Bounds on the inversion barrier of SH₂F⁺

SH₂F⁺ has the mirror plane yz, with z pointing from S to F and the SH₂ bisector tilted by ω from −z towards +y. The geometries, and the symmetries whose lowest states are wanted, are (each labelled in its own group):
ω | S–H | S–F | ∠HSH | state | configuration
0° | 1.36 Å | 1.57 Å | 130° | ¹A₁ in C₂v | 5a₁² 6a₁² 2b₁² 7a₁² 2b₂² 3b₁² 3b₂²
20° | 1.36 Å | 1.57 Å | 123° | ¹A′ in Cs | 6a′² 7a′² 2a″² 8a′² 9a′² 3a″² 10a′²
77° | 1.38 Å | 1.58 Å | 94° | ¹A′ in Cs | 6a′² 7a′² 8a′² 2a″² 9a′² 3a″² 10a′²

At each geometry Ĥ is the Coulomb Hamiltonian of 14 electrons (12 more are frozen) in 10 orbitals: the highest occupied orbitals of restricted Hartree–Fock in cc-pVTZ, and the virtual combinations that complete the STO-3G space by largest overlap. Its rounded integrals define a finite-basis problem, not the continuum one. Bound the energy differences, in mEh, from k Lanczos steps on each Hartree–Fock (HF) determinant. Bounds are rounded outwards. Widths are taken from the printed bounds; other table entries, intermediate steps and diagnostics use unrounded values.

As exceptions, Ritz differences, bounds on differences and percentages based on them come from bounds that are already rounded. The percentage after “at least” is rounded down.

Count each spectrum from its own HF energy (−497.834 Eh at 77°), so that the first Lanczos element is a₁ = 0. Later diagonal elements are a_k, and off-diagonal ones b_k. β is the second level rounded down, proved by an untimed Cholesky factorization of the whole matrix with its lowest state lifted. Percentages are the largest uncertified weights of excitations.
ω | HF energy | states | second level | β | largest part of b₁² | b₁ | a₂ | b₂
0° | 77.2491 | 1338 | 51% 3b₂² → 8a₁² | 428 | 7.7% 7a₁² → 9a₁² | 296.60 | 1759.57 | 725.32
20° | 67.9639 | 2528 | 86% 10a′ → 11a′ | 194 | 6.5% 7a′ 2a″ → 11a′ 4a″ | 300.76 | 1745.98 | 734.21
77° | 0 | 2528 | 74% 10a′ → 11a′ | 302 | 6.9% 8a′² → 11a′² | 305.03 | 1689.51 | 734.82

The lowest Ritz value U is an upper bound, and Temple's U − σ²/(β − U) a lower one. Lehmann's, the best from the same moments, is the lowest level after adding the diagonal element that makes β an eigenvalue. Take k = 2. At 77°, U = 1689.51/2 − √(1689.51²/4 + 305.03²) ≈ −53.38, with the residual σ = 734.82×53.38/√(305.03² + 53.38²) = 126.67, so Temple gives −53.38 − 126.67²/355.38 ≈ −98.6. Lehmann's extra element is 302 + 734.82²/(1689.51 − 302 + 305.03²/302) = 620.4, which gives −91.1. At 0°, U = 1759.57/2 − √(1759.57²/4 + 296.60²) ≈ −48.65, with the residual σ = 725.32×48.65/√(296.60² + 48.65²) = 117.40, so Temple gives −48.65 − 117.40²/476.65 ≈ −77.6. Lehmann's extra element is 428 + 725.32²/(1759.57 − 428 + 296.60²/428) = 770.3, which gives −72.9.

To enclose the difference between 0° and 77° (uncertified, 83.02), start from that of the HF energies, add a bound on the first one's correlation energy, and subtract the opposite bound on the second's. The correlation energies shown use Lehmann's bound:
k | ms | correlation, 77° | correlation, 0° | Ritz difference (no bound) | Temple | Lehmann | width/difference
1 | 8 | [−308.1, 0] | [−205.6, 0] | 77.2 | [−128.4, 385.4] | [−128.4, 385.4] | 6.2
2 | 16 | [−91.1, −53.3] | [−72.9, −48.6] | 81.9 | [52.9, 127.3] | [57.6, 119.8] | 0.75
3 | 24 | [−67.0, −60.0] | [−59.0, −54.3] | 82.95 | [76.6, 92.0] | [78.2, 90.0] | 0.14
4 | 32 | [−63.2, −61.0] | [−56.7, −55.2] | 83.05 | [80.6, 86.4] | [81.5, 85.3] | 0.046
6 | 49 | [−61.93, −61.52] | [−56.00, −55.78] | 82.99 | [82.53, 83.88] | [82.76, 83.40] | 0.0077
8 | 66 | [−61.714, −61.617] | [−55.902, −55.853] | 83.01 | [82.886, 83.267] | [82.964, 83.111] | 0.0018

Against the uncertified −61.65 and −55.87, the printed upper bounds at k = 4 are off by 0.65 and 0.67, which cancel to 0.02 in their difference. In the enclosure they add, along with Lehmann's 1.55 and 0.83, to 3.7 before its own rounding. The first row to prove that 0° lies above 77° is k = 2. Correlation within this space raises the difference by at least 7.3%.

ω | largest weights (uncertified) | correlation, k = 8 | above 77° | kJ/mol | CCSD(T), kJ/mol
0° | 96% RHF | [−55.902, −55.853] | [82.964, 83.111] | [217.82, 218.21] | 190.7
20° | 96% RHF | [−58.29, −58.10] | [71.290, 71.578] | [187.17, 187.93] | 168.7
77° | 96% RHF | [−61.714, −61.617] | 0 | 0 | 0

No other symmetry of the same spin in this space falls below these bounds. So in this model any path from 77° through the 0° geometry climbs at least 217.82 kJ/mol; other paths are not bounded. The last column, uncertified, correlates the valence electrons in all of cc-pVTZ. It puts 0° 13% below the middle of its interval, an effect of the small space that the bounds do not cover.